Is there a gap in a weighted Fredkin chain?

Each site of an infinite chain has the states |u⟩, |d⟩, and H = Σhᵢ, where hᵢ acts on 3 consecutive sites as P₁ + P₂, with orthogonal projectors on
P₁: |udu⟩ − 4|uud⟩
P₂: 2|dud⟩ − |udd⟩
Bound Δ, the infimum of the positive spectrum over all finite defects and domain walls between zero-energy states.

All bounds are rounded outwards (lower ones down, upper ones up). The percentage width comes from the printed bounds, as does the percentage after “at least”, which is rounded down.

The moves conserve the count N(d). Up to period 3, the repeating patterns on which no term acts are u and d.

Upper bounds. H maps a finite defect in such patterns only to other shapes and positions of it, and any positive level among these is at least Δ (z is the Bloch phase per step, tried at ±1). A search of hundreds of defects for low levels gave these examples:
- …uuu d uuu… only hops, in steps of 1. On it 17H = 17 − 4z − 4z⁻¹. At z = 1 this is 9/17.
- …ddd u ddd… only hops, in steps of 1. On it 5H = 5 − 2z − 2z⁻¹. At z = 1 this is 1/5.

On 4 sites, h₁+h₂ splits the strings on which it acts into connected classes:
uuud uudu uduu: [[16,−4,0], [−4,17,−4], [0,−4,1]]/17, eigenvalues 0, 13/17, 21/17
uudd udud: [[97,−54], [−54,73]]/85, characteristic polynomial 85x² − 170x + 49, eigenvalues (85 − 6√85)/85, (85 + 6√85)/85
uddu duud dudu: [[17,0,−34], [0,80,−20], [−34,−20,73]]/85, characteristic polynomial x(85x² − 170x + 81), eigenvalues 0, (85 − 2√85)/85, (85 + 2√85)/85
uddd dudd ddud: [[1,−2,0], [−2,5,−2], [0,−2,4]]/5, eigenvalues 0, 3/5, 7/5

On 5 sites, h₁+h₂+h₃ has these classes:
uuuud uuudu uuduu uduuu: [[16,−4,0,0], [−4,17,−4,0], [0,−4,17,−4], [0,0,−4,1]]/17, characteristic polynomial x(x − 1)(289x² − 578x + 257), eigenvalues 0, (17 − 4√2)/17, 1, (17 + 4√2)/17
uuudd uudud uuddu uduud ududu: [[97,−54,0,0,0], [−54,153,0,−20,0], [0,0,97,0,−54], [0,−20,0,85,−20], [0,0,−54,−20,78]]/85, eigenvalues 0.330, 0.711, 1.03, 1.71, …
uuddd ududd uddud duudd dudud: [[97,−54,0,0,0], [−54,90,−34,0,0], [0,−34,85,0,−34], [0,0,0,97,−54], [0,0,−34,−54,141]]/85, eigenvalues 0.287, 0.642, 1.06, 1.81, …
udduu duuud duudu duduu: [[17,0,0,−34], [0,80,−20,0], [0,−20,85,−20], [−34,0,−20,73]]/85, characteristic polynomial x(x − 1)(1445x² − 2890x + 1297), eigenvalues 0, (85 − 2√185)/85, 1, (85 + 2√185)/85
udddu duddu dduud ddudu: [[17,−34,0,0], [−34,85,0,−34], [0,0,80,−20], [0,−34,−20,73]]/85, characteristic polynomial x(x − 1)(425x² − 850x + 337), eigenvalues 0, (85 − 2√374)/85, 1, (85 + 2√374)/85
udddd duddd ddudd dddud: [[1,−2,0,0], [−2,5,−2,0], [0,−2,5,−2], [0,0,−2,4]]/5, characteristic polynomial x(x − 1)(25x² − 50x + 17), eigenvalues 0, (5 − 2√2)/5, 1, (5 + 2√2)/5

A short certificate, checked exactly, is M = 0.4{h₁,h₂} + 0.6{h₂,h₃} + {h₁,h₃} + ΣᵢΣ_P aᵢ(P) Pᵢ ≥ 0, where h = ΣP:
projector | a₁, a₂, a₃ | 1 − Σa
P₁ | 0.25, 0.4, 0.16 | 0.19
P₂ | 0.15, 0.4, 0.26 | 0.19
The anticommutators have total weight 1 at each distance up to 2, as in H², and farther terms commute and have products ≥ 0. So the translates of M add up to at most H² − 0.19H, and Δ ≥ 0.19.

Lower bounds. Let εₘ be the least nonzero level of m consecutive terms with open ends. Terms more than 2 apart commute, so their products are ≥ 0, and ‖h‖ ≤ 1. Squaring the block and adding its translates, as Knabe did, then gives Δ ≥ (mεₘ − 2²)/(m − 2), which no length below makes positive. More flexibly, a semidefinite program makes Σᵢⱼhᵢhⱼ/(m − |i − j|) − γΣhᵢ/m + Y⊗1 − 1⊗Y ≥ 0 on the block, where Y acts on the excited states of m − 1 terms, within each class of strings that they connect. Over all translates Y cancels and only distant products are missing, so H² ≥ γH and Δ ≥ γ.
m | largest matrix | εₘ ≥ | in the class of | unknowns in Y | γ | seconds
3 | 5 | 0.2871 | uuddd | 12 | 0.199999 | 0.04
4 | 9 | 0.2572 | uudddd | – | not run | 0.01
5 | 14 | 0.2407 | uuddddd | – | not run | 0.01
6 | 28 | 0.2307 | uudddddd | – | not run | 0.03
7 | 48 | 0.2241 | uuddddddd | – | not run | 0.04
8 | 90 | 0.2196 | uudddddddd | – | not run | 0.08
9 | 165 | 0.2162 | uuddddddddd | – | not run | 0.2

What mattered at m = 3. Each version of that inequality is limited by a worst block state (uncertified), whose products at distance 0, 1, … add up to about the best γ, in units of its energy. With Y = 0 it has 42, 52, 6% of its energy on successive terms, whereas Y forces equal shares.
version | % of its energy in the leading parts of h | products by distance | γ
Y = 0 | P₂: 58, P₁: 42 | 1.000, −1.045, ≈0 | none
full | P₂: 100 | 1.000, −0.800, ≈0 | 0.199999

So 0.199999 ≤ Δ ≤ 1/5, a width of under 0.001% of the upper bound. The level ε₉ exceeds Δ by at least 8.1%.